Pairing of 10 active nucleons in orbits of a spherical Nilsson potential: quasi-spin bounds

Above a frozen core, the model keeps five levels (0h11/2, 1d3/2, 2s1/2, 0h9/2, 0i13/2) at ε = 0, 1, 1.3, 5.3, 6.1 MeV, with room for Ω = 6, 2, 1, 5, 7 time-reversed pairs. All 10 nucleons are paired (seniority 0). With p_j pairs in level j, and S₊ = Σ S_j₊ creating a pair in any state,
H = 2 p₂ + 2.6 p₃ + 10.6 p₄ + 12.2 p₅ − G S₊S₋, G = 0.3 MeV.
Bound the lowest energy E in this sector.

Bounds are rounded outwards (lower ones down, upper ones up), and the terms that go into them to the safe side. Gaps come from the printed numbers, unless stated otherwise.

The levels are quasi-spins 3, 1, 1/2, 5/2, 7/2, with S_j₊S_j₋ = p_j(Ω_j − p_j + 1). The Fermi sea p = (5, 0, 0, 0, 0) gives E ≤ 0 − 0.3·(5·2) = −3. The total quasi-spin is ≤ 21/2, so its Casimir gives S₊S₋ ≤ 5·17 = 85 and E ≥ 0 − 0.3·85 = −25.5. The state φ that attains 85 fills each level to 5/21, and has energy (5/21)·145 − 25.5 ≤ 9.03.

Schur complement. The state φ draws 5 of 21 places without replacement, so its energy variance is (5·16/20)·[1618.44/21 − (145/21)²] ≤ 117.572. Orthogonal to φ the quasi-spin is ≤ 19/2, so S₊S₋ ≤ 4·16 and H ≥ 0 − 0.3·64 = −19.2. With φ's energy rounded down, the lower root of (9.023 − E)(−19.2 − E) = 117.572 gives E ≥ −22.89.

Cauchy–Schwarz. With weights w = 0.44, 0.18, 0.09, 0.13, 0.16 of sum 1, S₊S₋ ≤ Σ S_j₊S_j₋/w_j, so H ≥ Σ f_j(p_j) with convex f_j:
f₁ = −(0.3/0.44) p(7 − p), increments −4.09, −2.73, −1.36, 0, 1.36, 2.73
f₂ = 2 p − (0.3/0.18) p(3 − p), increments −1.33, 2.00
f₃ = 2.6 p − (0.3/0.09) p(2 − p), increments −0.73
f₄ = 10.6 p − (0.3/0.13) p(6 − p), increments −0.94, 3.68, 8.29, 12.91, 17.52
f₅ = 12.2 p − (0.3/0.16) p(8 − p), increments −0.93, 2.83, 6.58, 10.33, 14.08, 17.83, 21.58
The 5 smallest increments end at −0.94 (next: −0.93) and give p = (3, 1, 0, 1, 0), so E ≥ −8.182 − 1.334 + 0 − 0.939 + 0 ≥ −10.46.

Two-level pieces. Write H as a sum of four pieces, each with one step of the spectrum and a share of G, so that E is at least the sum of their minima. With q pairs above level k, a piece is tridiagonal in q, for two quasi-spins that Perron–Frobenius makes maximal.
k | piece | quasi-spins | q | lowest ≥
1 | 2 q − 0.075 S₊S₋ | 3, 15/2 | 0 to 5 | −1.774
2 | 0.6 q − 0.018 S₊S₋ | 4, 13/2 | 0 to 5 | −0.571
3 | 8 q − 0.204 S₊S₋ | 9/2, 6 | 0 to 5 | −7.140
4 | 1.6 q − 0.003 S₊S₋ | 7, 7/2 | 0 to 5 | −0.152
Piece 1 has diagonal (−0.75, −0.025, 1, 2.325, 3.95, 5.875) and off-diagonal −0.075·(√150, √336, √468, √480, √330). Shifted by 1.774, its pivots are 1.02, 0.925, 0.731, 0.497, 0.290, 1.2 > 0.
Piece 2 has diagonal (−0.36, 0.006, 0.444, 0.954, 1.536, 2.19) and off-diagonal −0.018·(√260, √480, √594, √560, √360). Shifted by 0.571, its pivots are 0.211, 0.178, 0.140, 0.151, 0.908, 2.6 > 0.
Piece 3 has diagonal (−5.1, 0.656, 7.228, 14.616, 22.82, 31.84) and off-diagonal −0.204·(√300, √528, √630, 24, √360). Shifted by 7.140, its pivots are 2.04, 1.68, 1.26, 0.906, 3.51, 35 > 0.
Summing all four, E ≥ −9.64.

Barta. No off-diagonal element of H is positive, so E is at least the least local energy Hψ/ψ of any ψ > 0. With the amplitude Π x_j^p_j on each placement of the 5 pairs, Hψ/ψ = Σ 2ε_j p_j − G[5 + (Σ p_j/x_j)(Σ (Ω_j − p_j) x_j)]. For x = 1, 0.572, 0.536, 0.224, 0.201, the five lowest of the 77 fillings p and the highest are
(0, 0, 0, 5, 0): 53 − 0.3·(5 + 22.322·9.087) ≥ −9.36
(3, 2, 0, 0, 0): 4 − 0.3·(5 + 6.497·6.063) ≥ −9.32
(2, 2, 1, 0, 0): 6.6 − 0.3·(5 + 7.363·6.527) ≥ −9.32
(5, 0, 0, 0, 0): 0 − 0.3·(5 + 5·5.207) ≥ −9.32
(0, 0, 0, 4, 1): 54.6 − 0.3·(5 + 22.833·9.11) ≥ −9.31
(2, 0, 0, 0, 3): 36.6 − 0.3·(5 + 16.926·7.604) ≥ −3.52
So E ≥ −9.36.

The projected BCS state (S₁₊ + 0.59 S₂₊ + 0.51 S₃₊ + 0.17 S₄₊ + 0.14 S₅₊)⁵|0⟩/5! has a squared norm of about 39.2, the t⁵ coefficient of (1 + t)⁶ (1 + 0.3481 t)² (1 + 0.2601 t) (1 + 0.0289 t)⁵ (1 + 0.0196 t)⁷. It has ⟨p⟩ ≈ 3.71, 0.668, 0.267, 0.179, 0.172 and, from unrounded values, Σ 2ε_j⟨p_j⟩ ≤ 6.0247 and ⟨S₊S₋⟩ ≥ 46.2751, so E ≤ 6.0247 − 0.3·46.2751 ≤ −7.857. Barta's least and greatest local energies Hψ/ψ for a converged ψ > 0 (77 components, 20 ms) give −7.881 ≤ E ≤ −7.880, with ⟨p⟩ ≈ 3.72, 0.665, 0.267, 0.169, 0.183. That upper bound is a gain of 4.88 MeV on the sea, of which this projected state misses 0.47%.

The column G = 0.3 gives the gap from each lower bound above to −7.880, as a share of that gain. The other two use their own gains, and retuned, unrounded bounds.
method | G = 0.075 | G = 0.3 | G = 1.2 | time
Casimir | 3093% | 361% | 49% | <1 ms
Schur | 4043% | 308% | 19% | <1 ms
Cauchy–Schwarz | 2.1% | 53% | 30% | 70 ms
two-level pieces | 299% | 36% | 1.4% | 0.1 s
Barta | 117% | 30% | 1.9% | 60 ms